Second-order bounds on the occupation of π₇ in 4-(dimethylamino)pyridine

4-(Dimethylamino)pyridine, C₇H₁₀N₂, has the SMILES CN(C)c1ccncc1, whose order numbers its heavy atoms. Its heavy atoms are held planar, with these (x, y, z) in Å and their images under x → −x and y → −y: C1 (0, −1.26, 1.85), N2 (0, 0, 1.12), C4 (0, 0, −0.25), C5 (0, 1.20, −1.00), C6 (0, 1.13, −2.39), N7 (0, 0, −3.11), H on C1 (−0.89, −1.86, 1.62), H on C1 (0, −1.05, 2.92). The other hydrogens lie on the outer bisectors, with C–H = 1.09 Å. π means odd in x. Ĥ is the Coulomb Hamiltonian of 8 of its 12 valence π electrons (58 electrons in all are frozen) in 8 orbitals: π₃² π₄² π₅² π₆² of Hartree–Fock (RHF) in 6-31G, and the lowest 4 of the 5 virtual π combinations closest to the STO-3G space. Its rounded integrals define a finite-basis problem, not the continuum one. Energies are in Eh, with totals counted from E(RHF) = −379.616 Eh. The Fock levels are π₃ −0.532 (22% on N7), π₄ −0.435 (27% on N2), π₅ −0.344 (27% each on C5 and C9), π₆ −0.303 (33% on N2), π₇ 0.223 (36% on C4), π₈ 0.230 (27% each on C6 and C8), π₉ 0.445 (19% on C4) and π₁₀ 0.640 (53% on H). Percentages are uncertified weights of orbitals on atoms (all H together) and, below, of vectors in excitations i → a of the RHF determinant (only the largest are listed).

ψ is the lowest of 900 ¹A₁ states (in C₂v), and A is the occupation of π₇, the number of electrons in that orbital. Operators are projected on these states. Enclose ⟨A⟩ in ψ with a width quadratic in the error of the trial states φ: configuration interaction truncated by excitation rank. A sharp floor under the second level may be used. Bounds are rounded outwards. Widths are taken from the printed bounds; other table entries, intermediate steps and diagnostics use unrounded values.

As exceptions, shares of the width and ratios quoted in the text come from the printed numbers. The bound s on the sine of φ's angle to ψ is rounded up.

The one-electron matrix of A has the rounded eigenvalues 0 (×7), 1. Filling the unrounded ones from either end with 4 pairs gives A₋ = 0 ≤ A ≤ A₊ = 2. The second ¹A₁ level (72% π₆ → π₇), rounded down, is β = 0.252. A verified Cholesky factorization of Ĥ − β plus a rank-one term proves that only ψ lies below it (this step needs the whole matrix, and is not timed below). Let E and a be the means in φ, r = (Ĥ − E)φ, σ = ‖r‖ and f = (A − a)φ. By Temple and Eckart, the sine of φ's angle to ψ is at most s = σ/√(σ² + (β − E)²).

For x ⊥ φ, subtracting [Ĥ, |x⟩⟨φ| − |φ⟩⟨x|] from A leaves ⟨A⟩ unchanged since ψ is an eigenstate (the hypervirial theorem). In φ, the mean becomes a′ = a − 2⟨r, x⟩ and the spread ρ = ‖f − Kx‖, where K is Ĥ − E projected off φ. Splitting ψ along and across φ then puts ⟨A⟩ between a′ ∓ 2sρ + s²(A∓ − a′ ∓ 2σ‖x‖), and solving Kx ≈ f removes the term linear in s.

CISDTQ5 has E = −0.0687 and σ = 0.008812, so s = 0.008812/√(0.008812² + 0.3207²) ≈ 0.0275. It has a = 0.07716, ‖f‖ = 0.3345 and ⟨r, f⟩ = 0. On f, K has mean 0.72118 and root mean square 0.76570, so the best multiple is x = (0.72118/0.76570²) f = 1.23 f, with ρ = 0.3345×√(1 − (0.72118/0.76570)²) ≈ 0.112. With x minimizing ρ among m vectors f, Kf, …:
m | ms | ρ | ‖x‖ | a′ | 2sρ | lower | upper
0 | – | 0.335 | 0 | 0.07716 | 0.0184 | 0.058 | 0.097
1 | 5 | 0.112 | 0.412 | 0.07716 | 0.00617 | 0.070 | 0.085
2 | 14 | 0.0553 | 0.499 | 0.07740 | 0.00304 | 0.0742 | 0.0819
4 | 20 | 0.0180 | 0.548 | 0.07726 | 0.000991 | 0.0762 | 0.0798
8 | 29 | 0.00195 | 0.560 | 0.07727 | 0.000107 | 0.0771 | 0.0789
16 | 41 | 2.65×10⁻⁵ | 0.561 | 0.07727 | 1.46×10⁻⁶ | 0.0772 | 0.0788

At m = 8 the bounds are 0.07727 − 0.000107 − 0.000754×(0.077 + 0.0099) and 0.07727 + 0.000107 + 0.000754×(1.923 + 0.0099). The two terms in ρ are then 12% of the width, against 94% at m = 0. The last x is 26% π₆² → π₇², 18% π₄ π₆ → π₇² and 13% π₅ π₆ → π₇ π₈, and its largest contributions to a′ − a are 4.3×10⁻⁵ (π₃² π₅² π₆² → π₇² π₈² π₉²), 3.4×10⁻⁵ (π₃² π₄ π₅² π₆ → π₇² π₈² π₉²) and 1.3×10⁻⁵ (π₃ π₄ π₅² π₆² → π₇² π₈² π₉²).

Diagonalization gives 0.0772970, from which these errors are counted. Each row uses the first m within 15% of its best width, and the last column divides its width by 0.0773, the distance from RHF's 0 to the uncertified true 0.0773 (A₋ or A₊ marks a bound no better than that):
φ | dimension | σ | s | error of a | of the last a′ | width at m = 0 | m used | lower | upper | relative width
RHF | 1 | 0.233 | 0.679 | −0.077 | −0.077 | 0.93 | 0 | A₋ | 0.93 | 12
CISD | 81 | 0.0778 | 0.239 | −0.014 | −0.0046 | 0.32 | 4 | 0.05 | 0.20 | 1.9
CISDT | 289 | 0.0687 | 0.212 | −0.0097 | −0.0032 | 0.29 | 8 | 0.066 | 0.165 | 1.3
CISDTQ | 611 | 0.0101 | 0.0316 | −0.00019 | −3.0×10⁻⁵ | 0.046 | 8 | 0.0770 | 0.0794 | 0.031
CISDTQ5 | 819 | 0.00881 | 0.0275 | −0.00014 | −2.3×10⁻⁵ | 0.039 | 8 | 0.0771 | 0.0789 | 0.023
CISDTQ56 | 891 | 0.000237 | 0.000741 | −6.8×10⁻⁸ | <10⁻⁸ | 0.0010 | 16 | 0.0772969 | 0.0772981 | 1.6×10⁻⁵

For RHF the commutator gains less than 15%. From CISD to CISDTQ56, s falls 320-fold, the plain width 320-fold and the corrected one 120000-fold. The largest changes of occupation from RHF are π₅ −0.079, π₆ −0.052, π₇ +0.077, π₈ +0.081 and π₉ +0.034 (uncertified).